Ground-state bootstrap of a loop of four Josephson junctions

Superconducting islands 1, 2 and 3 and the ground, 0, are joined by the junctions 1–2 (area 2), 1–3 (area 0.5, flux phase π), 2–0 and 3–0. A junction of the default area, 1, has capacitance C and Josephson energy 10, in units of e²/2C. H = 4nᵀc⁻¹n + V, where c is the capacitance matrix in units of C, nⱼ = −i ∂/∂φⱼ counts Cooper pairs, with no cut-off, and
  V = −10 cos φ₂ − 10 cos φ₃ + 5 cos(φ₁ − φ₃) − 20 cos(φ₁ − φ₂).
Bound the ground energy E₀ on both sides.

Bounds, including derived ones, are rounded outwards (lower ones down, upper ones up). Gaps and growth factors come from the printed numbers.

Here c = [2.5, −2, −0.5; −2, 3, 0; −0.5, 0, 1.5], so the charging energy is (36n₁² + 48n₁n₂ + 24n₁n₃ + 28n₂² + 16n₂n₃ + 28n₃²)/9. The ground state is invariant under (φ₁, φ₂, φ₃) → (−φ₁, −φ₂, −φ₃). For an angle θ, write i[H, θ] = 2κm with [θ, m] = i, and V′ = i[m, V]. The stationarity of m sin tθ is the recursion 2κt⟨m cos tθ m⟩ = ⟨V′ sin tθ⟩ − ½κt³⟨cos tθ⟩. For instance, at t = 1:
  θ = φ₁ − φ₃: κ = 40/9, m = 0.6n₁ + 0.4n₂ − 0.4n₃, V′ = 4 sin φ₂ − 4 sin φ₃ − 5 sin(φ₁ − φ₃) + 4 sin(φ₁ − φ₂)
    ⟨m cos θ m⟩ = (−45 + 36⟨cos φ₁⟩ − 40⟨cos(φ₁ − φ₃)⟩ + 36⟨cos(φ₂ − φ₃)⟩ − 36⟨cos(φ₁ + φ₂ − φ₃)⟩ − 36⟨cos(φ₁ − 2φ₃)⟩ + 36⟨cos(φ₁ − φ₂ − φ₃)⟩ + 45⟨cos(2φ₁ − 2φ₃)⟩ − 36⟨cos(2φ₁ − φ₂ − φ₃)⟩)/160
  θ = φ₁ − φ₂: κ = 16/9, m = 0.75n₁ − 0.25n₂ + 0.25n₃, V′ = −2.5 sin φ₂ + 2.5 sin φ₃ − 2.5 sin(φ₁ − φ₃) + 20 sin(φ₁ − φ₂)
    ⟨m cos θ m⟩ = (360 + 45⟨cos φ₁⟩ − 32⟨cos(φ₁ − φ₂)⟩ − 45⟨cos(φ₂ − φ₃)⟩ − 45⟨cos(φ₁ − φ₂ + φ₃)⟩ + 45⟨cos(φ₁ − φ₂ − φ₃)⟩ − 45⟨cos(φ₁ − 2φ₂)⟩ + 45⟨cos(2φ₁ − φ₂ − φ₃)⟩ − 360⟨cos(2φ₁ − 2φ₂)⟩)/128

For a real periodic F, H is the local energy ε = (H exp F)/exp F plus a positive form in the operators ∂ⱼ − ∂ⱼF. Take
  F = cos φ₂ + cos φ₃ − 0.3 cos(φ₁ − φ₃) + 2.2 cos(φ₁ − φ₂)
  ∂₁F = 0.3 sin(φ₁ − φ₃) − 2.2 sin(φ₁ − φ₂)
  ∂₂F = −sin φ₂ + 2.2 sin(φ₁ − φ₂)
  ∂₃F = −sin φ₃ − 0.3 sin(φ₁ − φ₃)
  ε = (−1713 − 100 cos φ₁ − 1550 cos φ₂ − 1550 cos φ₃ + 825 cos(φ₁ − φ₃) − 3620 cos(φ₁ − φ₂) + 350 cos 2φ₂ + 200 cos(φ₂ + φ₃) − 68 cos(φ₂ − φ₃) + 350 cos 2φ₃ − 120 cos(φ₁ + φ₂ − φ₃) − 120 cos(φ₁ − 2φ₃) + 220 cos(φ₁ − φ₂ + φ₃) − 100 cos(φ₁ − φ₂ − φ₃) + 220 cos(φ₁ − 2φ₂) + 45 cos(2φ₁ − 2φ₃) − 132 cos(2φ₁ − φ₂ − φ₃) + 968 cos(2φ₁ − 2φ₂))/225
A sum of squares proves ε ≥ −27.2, so E₀ ≥ −27.2.

At level L, an operator O combines products of up to L of V's exponentials, and of up to L − 1 with one nⱼ. Every state has ⟨O†O⟩ ≥ 0, and the ground state is stationary and has ⟨O†[H, O]⟩ ≥ 0 too. The least and greatest ⟨H⟩ that they allow bound E₀, by exactly checked semidefinite duals. The gap is from the lower bound to the best trial energy, relative to the zero-point energy, E₀ − min V ≈ 9.50.

L | operators | lower, from ⟨O†O⟩ alone | lower | upper | gap | seconds
1 | 12 | −27.02 | −26.73 | none | 0.092 | 0.07
2 | 62 | −25.940 | −25.880 | −23.63 | 0.0022 | 6

Trial states give E₀ ≤ −20.77 (a product state) and E₀ ≤ −25.859 (all |nⱼ| ≤ 9). With constraints left out at level 2:

restriction | lower | distance from the best trial energy grows by
no exponential multiplies an nⱼ | −26.06 | ×9.6
only multiples of one term's angle | −25.902 | ×2.0
no new operator uses φ₁ − φ₂ | −25.949 | ×4.3
no new operator uses φ₂ | −25.99 | ×6.2
no new operator uses φ₃ | −25.99 | ×6.2

The constraints bound other means too. The last two columns are uncertified.

mean of | certified at level 2, with ⟨H⟩ ≤ the trial energy | an optimum of ⟨O†O⟩ ≥ 0 at level 1 | product state
cos(φ₁ − φ₂) | [0.8795, 0.8818] | 0.88 | 0.71
cos(φ₁ − φ₃) | [0.354, 0.382] | 0.19 | 0.60
cos φ₂ | [0.720, 0.743] | 0.71 | 0.88
cos φ₃ | [0.720, 0.743] | 0.71 | 0.74
n₁² | [1.014, 1.028] | 0.91 | 0.59
n₁n₂ | [−1.062, −1.050] | −0.93 | 0 within 10⁻⁴
n₃² | [0.404, 0.446] | 0.33 | 0.41

The mean of 5 cos(φ₁ − φ₃) is provably positive, so that term is frustrated. O = −sin φ₂ + sin φ₃ − 0.5 sin(φ₁ − φ₃) − 0.9 sin(φ₁ − φ₂) has zero mean, ⟨O[H, O]⟩ ≤ 5.296 and ⟨O²⟩ ≥ 1.838, so E₁ − E₀ ≤ 2.882 (diagonalization gives 2.500). With a flux phase of 0 on junction 1–3 instead, level 2 and a trial state put E₀ in [−32.1730, −32.1642], lower by at least 6.28. The harmonic approximation min V + ½Σω, with min V ≈ −35.355 and ω ≈ 4.04, 8.41, 8.74, gives −24.76, which is provably too high.